Spin conditions in density-matrix bounds: SiCl₂⁺ with Cl1–Si–Cl2 at 180°, (5e, 4o)

The model geometry is C2v, with these bond lengths in Å: each Si–Cl 1.98. Angle: Cl1–Si–Cl2 122°. From there the angle Cl1–Si–Cl2 is set to 180°. H is the Coulomb Hamiltonian of 5 electrons in the 4 natural orbitals of a ²A₁ CASSCF/cc-pVDZ solution, with 21 inner orbitals (10 a₁, 1 a₂, 2 b₁, 8 b₂) kept full. This finite model is defined by its integrals in double precision, and its lower bounds say nothing about the continuum.

Orbitals (C2v labels; main atomic weights):
1 (a₂): nonbonding π; Cl 3p 98%
2 (b₁): π(Si–Cl); Cl 3p 82%, Si 3p 17%
3 (a₁): σ*(Si–Cl); Si 3s 56%, Cl 3p 37%
4 (b₁): π*(Si–Cl); Si 3p 76%, Cl 3p 17%

The determinant Φ with occupations |2210⟩ and unpaired spins up lies at −1207.6207 hartree. E is H's lowest doublet eigenvalue, in millihartree (mEh) from there, and −E will be called the correlation energy. How much does each way of imposing the spin tighten the lower bound, and can the bounds order the doublet and the quartet of this H?

Energy bounds are rounded outwards (lower ones down, upper ones up). The gaps and percentages that follow come from the printed numbers, and are rounded up where marked ≤.

⟨H⟩ is linear in the one- and two-electron density matrices (the moments), so its minimum under conditions that every state obeys is a lower bound, here certified in interval arithmetic. The minimizing moments are called the optimum. With annihilators a, occupations n = a†a and their total N, ⟨B†B⟩ ≥ 0 for any linear combination B of monomials aa (D), a†a† (Q) or a†a (G). For aaa (T1) or a†aa (T2), the three-electron terms cancel in ⟨B†B + BB†⟩ ≥ 0. T2′ is ⟨B†B + CC†⟩ ≥ 0, where C is of type a†aa and B adds single annihilators to it.

Full CI (5 ²A₁ functions) gives a state Ψ with the leading weights |2210⟩ 0.993, |2012⟩ 0.0027, |2111⟩ 0.0021, |0212⟩ 0.0018 and occupations 1.996, 1.993, 1.000, 0.011. Ψ proves E ≤ −5.218 and is numerically exact, so a lower bound's gap to that is its own slack. The lowest quartet (⁴B₂, led by |1211⟩ 1.00) is at most 281.931.

With only ⟨X(N − 5)⟩ = 0, for X = 1 or a†a, every spin is admitted. ⟨X(S_z − 1/2)⟩ = 0 admits every S ≥ 1/2. ⟨S²⟩ = 3/4 can also be put on spin-averaged moments. One can also fix ⟨S²⟩ together with any S_z of the doublet. In the top component, S_z = 1/2, which is Ψ's and has 3 ↑ and 2 ↓ electrons, ⟨S₋S₊⟩ = 3/4 − 1/2×3/2 = 0, so ⟨XS₊⟩ = 0 as well.

Lower bounds on E, with gaps over the correlation energy:
imposed | moments | DQG | DQG+T1 | DQG+T1+T2′ | seconds | ⟨S²⟩ at DQG
no spin | 35 | −5.882 (13%) | −5.517 (5.7%) | −5.219 (≤ 0.020%) | 0.07/0.06/0.1 | 0.74
S², averaged | 35 | −5.837 (12%) | −5.492 (5.3%) | −5.219 (≤ 0.020%) | 0.04/0.06/0.1 | 0.75
S_z = 1/2 alone | 70 | −5.219 (≤ 0.020%) | −5.219 (≤ 0.020%) | −5.219 (≤ 0.020%) | 0.08/0.08/0.2 | 0.75
S², S_z = 1/2, S₊ | 70 | −5.219 (≤ 0.020%) | −5.219 (≤ 0.020%) | −5.219 (≤ 0.020%) | 0.07/0.09/0.2 | 0.75

The top component closes 99.8% of the averaged DQG gap.

With averaged moments, the DQG optimum violates T1, for example on orbitals 1 [nonbonding π], 2 [π(Si–Cl)] and 4 [π*(Si–Cl)]. Take B₁ = a₂↑a₁↓a₁↑ and B₂ = a₄↓a₄↑a₂↑ (braces are anticommutators).
rounded mean of | averaged Ψ | DQG
{B₁†, B₁} = n₁↑n₁↓n₂↑ + (1−n₁↑)(1−n₁↓)(1−n₂↑) = 1 − n₁↑ − n₁↓ − n₂↑ + n₁↑n₁↓ + n₁↑n₂↑ + n₁↓n₂↑ | 0.9944 | 0.9939
{B₂†, B₂} = n₂↑n₄↑n₄↓ + (1−n₂↑)(1−n₄↑)(1−n₄↓) | 0.0018 | 0.0018
{B₁†, B₂} = [n₂↑ + (1−n₂↑)]a†₁↑a†₁↓a₄↓a₄↑ = a†₁↑a†₁↓a₄↓a₄↑ | −0.0425 | −0.0469
For B = B₁ + 17B₂, the last column gives ⟨B†B + BB†⟩ = 0.9939 + 289×0.0018 − 34×0.0469 = −0.0805, against 0.0696 in the averaged Ψ.

With averaged moments, the DQG optimum violates T2, for example on orbitals 2 [π(Si–Cl)], 3 [σ*(Si–Cl)] and 4 [π*(Si–Cl)]. Take B₁ = a†₃↓a₄↑a₃↑ and B₂ = a†₄↓a₄↑a₂↑.
rounded mean of | averaged Ψ | DQG
{B₁†, B₁} = n₃↑(1−n₃↓)n₄↑ + (1−n₃↑)n₃↓(1−n₄↑) = n₃↓ − n₃↑n₃↓ + n₃↑n₄↑ − n₃↓n₄↑ | 0.4993 | 0.4992
{B₂†, B₂} = n₂↑n₄↑(1−n₄↓) + (1−n₂↑)(1−n₄↑)n₄↓ | 0.0014 | 0.0000
{B₁†, B₂} = −[n₄↑ + (1−n₄↑)]a†₃↑a†₄↓a₃↓a₂↑ = −a†₃↑a†₄↓a₃↓a₂↑ | −0.0194 | −0.0246
In the last column B₂ has a mean square of about zero, which by Cauchy–Schwarz leaves no room for such a cross term. For B = B₁ + 13B₂, ⟨B†B + BB†⟩ = 0.4992 + 169×0.0000 − 26×0.0246 = −0.1404, against 0.2315 in the averaged Ψ.

The quartet is bounded with averaged moments and ⟨S²⟩ = 15/4. With the top component's bounds and the two trial energies, that encloses its height above the doublet.
conditions | quartet ≥ | at least | at most
DQG | 281.930 | 281.930 − (−5.218) = 287.148 | 281.931 − (−5.219) = 287.150
DQG+T1 | 281.930 | 281.930 − (−5.218) = 287.148 | 281.931 − (−5.219) = 287.150
DQG+T1+T2′ | 281.930 | 281.930 − (−5.218) = 287.148 | 281.931 − (−5.219) = 287.150
DQG proves that the doublet is the lower of the two in these orbitals, and the last rung pins the splitting to a width of 0.002, or 0.00070% of the trial energies' difference.